Building the Kantorovich potential of four electrons on 12 sites of a honeycomb lattice

A finite lattice model has four electrons, at most one per site. Along two unit vectors at 60°, the sites are A (3,0), B (4,0), C (1,1), D (2,1), E (4,1), F (0,2), G (3,2), H (0,3), J (1,3), K (3,3), L (1,4), M (0,5):

      A B
   C D   E
  F     G
   H J   K
      L
     M

The Coulomb pair energy 100/r is rounded to w = 100, 58, 50, 38, 33, 29, 28, 25, 23, 22 at squared distances r² = 1, 3, 4, 7, 9, 12, 13, 16, 19, 21. The mean occupations are ρ = A 0.4, B 0.5, C 0.25, D 0.3, E 0.55, F 0.2, G 0.4, H 0.2, J 0.25, K 0.45, L 0.3, M 0.2. A plan is a mixture of configurations (lists of occupied sites) with these means, and V is the least mean repulsion of any plan. No quantum state with these occupations has less.

The pair energies are
    B  C   D   E   F   G   H   J   K   L   M
A 100 58 100  58  38  50  33  38  33  29  23
B     38  58 100  29  58  28  33  38  28  22
C        100  33 100  38  58  50  29  33  28
D             50  58  58  50  58  38  38  29
E                 28 100  29  38  58  33  25
F                     33 100  58  28  38  33
G                         38  58 100  50  33
H                            100  33  58  50
J                                 50 100  58
K                                     58  38
L                                        100

Given any potential u on the sites, call a configuration's repulsion minus its sum of u its net energy. If c is the lowest of the 495 net energies, averaging gives V ≥ c + Σ u_i ρ_i. Start from u = 0. The lowest configuration is BFKM, so V ≥ c = 29 + 38 + 22 + 28 + 33 + 38 = 188.

If every lowest configuration has at most k electrons in a set S, but ρ(S) > k, raising u on S by δ gains δ(ρ(S) − k), until a fuller configuration ties. Each step scans many sets for an S with a large gain. It lists the configurations that are lowest, then one that ties with them soonest and its present net energy.
1. S = ABDEGJKL has ρ = 3.15 but gets 2 from BFKM. BFKL has 3 there, at 219, so δ = 31. Now u = (31, 31, 0, 31, 31, 0, 31, 0, 31, 31, 31, 0), c = 126, V ≥ 223.65.
2. S = BEGHJ has ρ = 1.9 but gets 1 from BFKL, BFKM. BFGL has 2 there, at 236 − 31 − 31 − 31 = 143, so δ = 17. Now u = (31, 48, 0, 31, 48, 0, 48, 17, 48, 31, 31, 0), c = 109, V ≥ 238.95.
3. S = DEG has ρ = 1.25 but gets at most 1 from BFGL, BFJK, BFKL, BFKM. DEKM has 2 there, at 238 − 31 − 48 − 31 = 128, so δ = 19. Now u = (31, 48, 0, 50, 67, 0, 67, 17, 48, 31, 31, 0), c = 90, V ≥ 243.7.
4. S = ABCEGK has ρ = 2.55 but gets 2 from BFGL, DEKM. AEHK has 3 there, at 244 − 31 − 67 − 17 − 31 = 98, so δ = 8. Now u = (39, 56, 8, 50, 75, 0, 75, 17, 48, 39, 31, 0), c = 74, V ≥ 248.1.
5. S = BE has ρ = 1.05 but gets 1 from AEHK, AEJK, BFGL, DEKM. BEFL has 2 there, at 256 − 56 − 75 − 31 = 94, so δ = 20. Now u = (39, 76, 8, 50, 95, 0, 75, 17, 48, 39, 31, 0), c = 54, V ≥ 249.1.
6. S = ABCDFHJM has ρ = 2.3 but gets 2 from AEHK, AEJK, BEFL, BFGL, DEKM. BDGM has 3 there, at 258 − 76 − 50 − 75 = 57, so δ = 3. Now u = (42, 79, 11, 53, 95, 3, 75, 20, 51, 39, 31, 3), c = 48, V ≥ 250.
7. S = ABCDEFGK has ρ = 3.05 but gets at most 3 from AEHK, AEJK, BDGM, BEFL, BEJM, BFGL, BFGM, DEKM. AEFK has 4 there, at 243 − 42 − 95 − 3 − 39 = 64, so δ = 16. Now u = (58, 95, 27, 69, 111, 19, 91, 20, 51, 55, 31, 3), c = 0, V ≥ 250.8.
8. S = CDFHJ has ρ = 1.2 but gets 1 from AEFK, AEHK, AEJK, BDGM, BEFL, BFGL, BFGM, DEKM. DEHK has 2 there, at 258 − 69 − 111 − 20 − 55 = 3, so δ = 3. Now u = (58, 95, 30, 72, 111, 22, 91, 23, 54, 55, 31, 3), c = −3, V ≥ 251.4.
9. S = ACDFHJLM has ρ = 2.1 but gets 2 from AEFK, AEHK, AEJK, BDGM, BEFL, BFGL, BFGM, DEHK, DEKM. AEFL has 3 there, at 224 − 58 − 111 − 22 − 31 = 2, so δ = 5. Now u = (63, 95, 35, 77, 111, 27, 91, 28, 59, 55, 36, 8), c = −13, V ≥ 251.9.
10. S = C has ρ = 0.25 but gets none from AEFK, AEFL, AEHK, AEJK, BDGM, BEFL, BFGL, BFGM, DEHK, DEKM. BCEL has 1 there, at 265 − 95 − 35 − 111 − 36 = −12, so δ = 1. Now u = (63, 95, 36, 77, 111, 27, 91, 28, 59, 55, 36, 8), c = −13, V ≥ 252.15.
11. S = ABCDFHJ has ρ = 2.1 but gets at most 2 from AEFK, AEFL, AEHK, AEJK, BCEL, BCGL, BCGM, BDGM, BEFL, BFGL, BFGM, DEHK, DEKM. BDJK has 3 there, at 275 − 95 − 77 − 59 − 55 = −11, so δ = 2. Now u = (65, 97, 38, 79, 111, 29, 91, 30, 61, 55, 36, 8), c = −17, V ≥ 252.35.
12. S = ABCDEFGHJ has ρ = 3.05 but gets 3 from AEFK, AEFL, AEHK, AEJK, BCEL, BCGL, BCGM, BDGM, BDJK, BEFL, BFGL, BFGM, DEHK. BCEJ has 4 there, at 292 − 97 − 38 − 111 − 61 = −15, so δ = 2. Now u = (67, 99, 40, 81, 113, 31, 93, 32, 63, 55, 36, 8), c = −23, V ≥ 252.45.

The lowest configurations can now be mixed into ρ, and such a plan attains the bound:
probability | configuration | repulsion | sum of u
0.15 | AEJK | 58 + 38 + 33 + 38 + 58 + 50 = 275 | 298
0.15 | BCGL | 38 + 58 + 28 + 38 + 33 + 50 = 245 | 268
0.15 | BDGM | 58 + 58 + 22 + 58 + 29 + 33 = 258 | 281
0.1 | AEFL | 58 + 38 + 29 + 28 + 33 + 38 = 224 | 247
0.1 | AEHK | 58 + 33 + 33 + 29 + 58 + 33 = 244 | 267
0.1 | DEHK | 50 + 50 + 38 + 29 + 58 + 33 = 258 | 281
0.05 | AEFK | 58 + 38 + 33 + 28 + 58 + 28 = 243 | 266
0.05 | BCEJ | 38 + 100 + 33 + 33 + 50 + 38 = 292 | 315
0.05 | BCGM | 38 + 58 + 22 + 38 + 28 + 33 = 217 | 240
0.05 | BDJK | 58 + 33 + 38 + 58 + 38 + 50 = 275 | 298
0.05 | BFGL | 29 + 58 + 28 + 33 + 38 + 50 = 236 | 259
Hence V = 0.15·275 + 0.15·245 + 0.15·258 + 0.1·224 + 0.1·244 + 0.1·258 + 0.05·243 + 0.05·292 + 0.05·217 + 0.05·275 + 0.05·236 = 252.45, which is 128.42 below the mean field, Σ_{i<j} w_ij ρ_i ρ_j ≈ 380.87. Relative to that 128.42, the gap was 50% initially, 6.8% after step 3, 1.9% after step 6, 0.43% after step 9 and 0.078% after step 11.

A state with this density exceeds V by its mean net energy above c. The next configurations are BDEL (1 above), BDHK (1 above), BCGJ (3 above), BDKM (3 above), BEFJ (3 above) and DEFK (3 above), which ties with one other. So any state with this density, quantum or classical, whose repulsion is at most 252.55 has at least 90% of its probability on the 14 lowest ones.